A heptomino in the magnetic field B = 3

· ■ ■ ■
■ ■ ■ ·
■ · · ·

These unit squares have the origin at the picture's lower left corner. Bound the lowest eigenvalue λ₁ of the continuum (−i∇ − A)², with curl A = B and hard walls.

Bounds, including that on |A|, are rounded outwards (lower ones down, upper ones up). Percentages come from the printed bounds.

The flux is 3×7/2π = 3.34 quanta. Take A = B(0.1x − 0.6y + 0.8, 0.4x − 0.1y − 0.5).

hull corner | A/B | squared
(4, 2) | (0, 0.9) | 0.81
(4, 3) | (−0.6, 0.8) | 1
(1, 3) | (−0.9, −0.4) | 0.97
(0, 2) | (−0.4, −0.7) | 0.65
(0, 0) | (0.8, −0.5) | 0.89
(1, 0) | (0.9, −0.1) | 0.82
(3, 1) | (0.5, 0.6) | 0.61

So |A| ≤ 1B, and by the triangle inequality no √λₙ moves faster than 1 per unit of B. If the bound so carried for level n exceeds Ritz value n − 1, Lehmann–Goerisch restores tight lower bounds below n. Each step thus spends at least one level. At B = 0, where Lehmann–Goerisch starts the chain from Liu's bound on a higher level, 4.4890 ≤ λ₁ ≤ 4.4893. Each row carries one bound to the next field, checks it against the Ritz value below it, and encloses λ₁ there.

at the old B | new B | carried bound | Ritz | λ₁
λ₂₄ ≥ 56.20 | 0.1 | (√56.20 − 0.1)² ≥ 54.71 | λ₂₃ ≤ 53.91 | 4.489 to 4.490
λ₂₃ ≥ 53.42 | 0.34 | (√53.42 − 0.24)² ≥ 49.96 | λ₂₂ ≤ 49.48 | 4.497 to 4.498
λ₂₁ ≥ 49.10 | 0.46 | (√49.10 − 0.12)² ≥ 47.43 | λ₂₀ ≤ 47.05 | 4.503 to 4.505
λ₁₉ ≥ 46.20 | 0.52 | (√46.20 − 0.06)² ≥ 45.38 | λ₁₈ ≤ 45.15 | 4.507 to 4.509
λ₁₈ ≥ 44.74 | 0.68 | (√44.74 − 0.16)² ≥ 42.62 | λ₁₇ ≤ 42.22 | 4.521 to 4.522
λ₁₇ ≥ 42.08 | 0.76 | (√42.08 − 0.08)² ≥ 41.04 | λ₁₆ ≤ 40.69 | 4.529 to 4.530
λ₁₅ ≥ 39.92 | 1.04 | (√39.92 − 0.28)² ≥ 36.46 | λ₁₄ ≤ 36.15 | 4.564 to 4.565
λ₁₄ ≥ 35.93 | 1.28 | (√35.93 − 0.24)² ≥ 33.11 | λ₁₃ ≤ 32.75 | 4.603 to 4.604
λ₁₃ ≥ 32.58 | 1.36 | (√32.58 − 0.08)² ≥ 31.67 | λ₁₂ ≤ 31.49 | 4.617 to 4.619
λ₁₂ ≥ 31.32 | 1.46 | (√31.32 − 0.1)² ≥ 30.21 | λ₁₁ ≤ 30.04 | 4.637 to 4.638
λ₁₁ ≥ 29.77 | 1.8 | (√29.77 − 0.34)² ≥ 26.17 | λ₁₀ ≤ 25.99 | 4.713 to 4.715
λ₁₀ ≥ 25.89 | 1.88 | (√25.89 − 0.08)² ≥ 25.08 | λ₉ ≤ 24.80 | 4.734 to 4.735
λ₉ ≥ 24.72 | 2.04 | (√24.72 − 0.16)² ≥ 23.15 | λ₈ ≤ 22.98 | 4.777 to 4.778
λ₈ ≥ 22.89 | 2.5 | (√22.89 − 0.46)² ≥ 18.69 | λ₇ ≤ 18.56 | 4.920 to 4.921
λ₇ ≥ 18.53 | 2.64 | (√18.53 − 0.14)² ≥ 17.34 | λ₆ ≤ 17.17 | 4.968 to 4.970
λ₆ ≥ 17.13 | 2.92 | (√17.13 − 0.28)² ≥ 14.89 | λ₅ ≤ 14.78 | 5.073 to 5.075
λ₅ ≥ 14.72 | 3 | (√14.72 − 0.08)² ≥ 14.11 | λ₄ ≤ 13.09 | 5.10574 to 5.10613

After 17 steps with 1501 quintic functions (7.6 s), 5.10574 ≤ λ₁ ≤ 5.10613, a width of 0.063% of the magnetic shift, which is about 5.10613 − 4.4890 = 0.61713. Also 8.501 ≤ λ₂ ≤ 8.505 and 10.55 ≤ λ₃ ≤ 10.56. The Landau bound λ₁ ≥ B reaches 59% of λ₁, and the diamagnetic bound, which is the field-free 4.4890, reaches 88%. Uncertified, the field-free state has the position covariance C ≈ [0.192, 0.036; 0.036, 0.139], so its shift B² det C/tr C ≈ 0.690 in the best linear gauge is 1.12 times the true one.